Heat-bath dynamics of an Ising chain with second-neighbour coupling

Each site of an infinite chain has a spin + or −. A configuration's weight has a factor 4 for each pair of equal neighbours, 1/3 for each equal pair at distance 2 and 2 for each + spin. At rate 1 each site is redrawn given all the others. Bound the generator's gap Δ in equilibrium.

All bounds are rounded outwards (lower ones down, upper ones up), and net rates are rounded down. The percentage width comes from the printed bounds, as does the percentage after “at least”, which is rounded down.

Minus the generator is H = Σhᵢ, with projectors hᵢ = 1 − (conditional average over site i). In each context, with a dot for that site, the odds of +:− are
32:9 in ++·++
32:1 in ++·+− −+·++
2:9 in ++·−+ +−·++
2:1 in ++·−− +−·+− −+·−+ −−·++
1:72 in +−·−+
1:8 in +−·−− −−·−+
288:1 in −+·+−
18:1 in −+·−− −−·+−
9:8 in −−·−−

Path coupling gives Δ ≥ κ if a one-site difference between two copies always heals faster, by κ, than it spreads. It spreads to a neighbour at the difference of that neighbour's two flip rates. The worst contexts, one for each net rate:
context | healing rate | spreading rates at offsets −2,−1,1,2 | net
+++−·+−−− | 1 | 16/33, 270/451, 135/323, 16/57 | −0.783
++++·+−−+ | 1 | 256/1353, 270/451, 5/9, 16/33 | −82/99
++−−·−−+− | 1 | 16/33, 5/9, 5/9, 16/57 | −0.877
+++−·+−−+ | 1 | 16/33, 270/451, 135/323, 16/33 | −0.987
++−−·−−++ | 1 | 16/33, 5/9, 5/9, 16/33 | −107/99
So it fails.

H² is H plus anticommutators, and only nearby ones can be negative. They obey {hᵢ,hⱼ} ≥ −c(hᵢ + hⱼ), with c the largest canonical correlation below 1 between the two sites, given the rest. The leading cases at each distance, one for each nonzero value:
context | joint weights | c²
++··++ | [[64,18], [18,81]] | 4860²/(82·99·82·99) = 72900/203401
++··+− | [[64,2], [18,9]] | 540²/(66·27·82·11) = 900/4961
++··−− | [[32,16], [1,8]] | 240²/(48·9·33·24) = 50/297
+−··−+ | [[2,1], [1,8]] | 15²/(3·9·3·9) = 25/81
+−··−− | [[18,1], [9,8]] | 135²/(19·17·27·9) = 75/323
−+··+− | [[64,2], [2,1]] | 60²/(66·3·66·3) = 100/1089
−−··−− | [[162,9], [9,8]] | 1215²/(171·17·171·17) = 18225/104329
++·+·−+ | [[64,288], [18,9]] | 4608²/(352·27·82·297) = 4096/44649
++·−·++ | [[4,18], [18,9]] | 288²/(22·27·22·27) = 256/1089
++·−·+− | [[4,2], [18,1]] | 32²/(6·19·22·3) = 256/1881
++·−·−− | [[2,16], [9,8]] | 128²/(18·17·11·24) = 1024/5049
−+·−·+− | [[36,18], [18,1]] | 288²/(54·19·54·19) = 256/3249
−+·−·−− | [[18,144], [9,8]] | 1152²/(162·17·27·152) = 1024/8721
−−·−·−− | [[9,72], [72,64]] | 4608²/(81·136·81·136) = 4096/23409
So c ≤ 270/451 and 16/33 at distances 1 and 2: H² ≥ (1 − 2Σc)H has coefficient −1.17 and fails.

The transfer matrix on ++, +−, −+, −− is [[8,3,0,0], [0,0,2,12], [24,1,0,0], [0,0,6,4]]/3. From 81x⁴ − 324x³ + 270x² − 576x − 4096 = 0 its top eigenvalue is 4.262, with left vector (1, 0.2502, 0.1995, 0.3417) and right (1, 1.596, 2.002, 1.367). Unrounded, these give P(+++) = 0.276, P(++−) = 0.165, P(+−+) = 0.035, P(+−−) = 0.142, P(−++) = 0.165, P(−+−) = 0.011, P(−−+) = 0.142, P(−−−) = 0.064.

Upper bounds. A test function Σₓe^(ikx)uₓ gives Δ ≤ f/S, its Dirichlet form over its variance, per site. Below, [w] is 1 where the string w occurs and 0 elsewhere. For u = spin at k = π/3, f sums probability × rate × |change|² over one direction of each move that contributes: ++(−→+)++ 0.030400 × 32/41 × 4; ++(−→+)+− 0.0020212 × 32/33 × 4; ++(−→+)−+ 0.091275 × 2/11 × 4; ++(−→+)−− 0.041550 × 2/3 × 4; −+(−→+)++ 0.0020212 × 32/33 × 4; −+(−→+)+− 0.00013439 × 288/289 × 4; −+(−→+)−+ 0.0060687 × 2/3 × 4; −+(−→+)−− 0.0027626 × 18/19 × 4; +−(−→+)++ 0.091275 × 2/11 × 4; +−(−→+)+− 0.0060687 × 2/3 × 4; +−(−→+)−+ 0.030451 × 1/73 × 4; +−(−→+)−− 0.013861 × 1/9 × 4; −−(−→+)++ 0.041550 × 2/3 × 4; −−(−→+)+− 0.0027626 × 18/19 × 4; −−(−→+)−+ 0.013861 × 1/9 × 4; −−(−→+)−− 0.0063099 × 9/17 × 4. S is the Fourier sum of the covariances at all distances, and both come from unrounded values. The best few distinct bounds from each length of string, with k the best multiple of π/2 or π/3 for each u:
u | mean | covariance at distance 0, 1, … | k | S | f | Δ ≤
spin | 0.235 | 0.945, 0.240, −0.283 | π/3 | 1.864 | 0.5461 | 0.293
[++] | 0.441 | 0.247, 0.0813, −0.0221 | π/3 | 0.4977 | 0.1853 | 0.373
[−−] | 0.206 | 0.164, 0.0220, −0.0223 | π/3 | 0.2741 | 0.1224 | 0.447
[++−] | 0.165 | 0.138, −0.0273, −0.0273 | π/3 | 0.1568 | 0.08736 | 0.558
[+−−] | 0.142 | 0.122, −0.0201, −0.0201 | π/3 | 0.1437 | 0.07998 | 0.557
[++−−] | 0.133 | 0.115, −0.0176, −0.0176, −0.0176 | π/3 | 0.1447 | 0.08124 | 0.562
Optimizing u on 3, 4, 5, 7, 9 sites (4, 8, 16, 64, 256 parameters, 0.7 s) gives Δ ≤ 0.253, 0.248, 0.248, 0.247, 0.247 at k = 19π/48.

Lower bounds. Let εₘ be the least nonzero level of m consecutive terms with the worst fixed boundary. Terms more than 2 apart commute, so their products are ≥ 0, and ‖h‖ ≤ 1. Squaring the block and adding its translates, as Knabe did, then gives Δ ≥ (mεₘ − 2²)/(m − 2), which no length below makes positive. A semidefinite program also finds a γ for which H² − γH splits into positive m-term pieces and positive distant products, so Δ ≥ γ.
m | largest matrix | εₘ ≥ | that boundary | unknowns in the program | γ | seconds
3 | 8 | 0.4118 | ++…+− | 96 | 0.161 | 0.09
4 | 16 | 0.3498 | ++…−− | 448 | 0.210 | 0.2
5 | 32 | 0.3231 | ++…++ | 1920 | 0.227 | 3
6 | 64 | 0.3192 | ++…++ | 7936 | 0.235 | 92
7 | 128 | 0.2959 | ++…++ | – | not run | 0.1
8 | 256 | 0.2985 | ++…+− | – | not run | 0.5

So 0.235 ≤ Δ ≤ 0.247, a width of 4.9% of the upper bound. The level ε₈ exceeds Δ by at least 20%.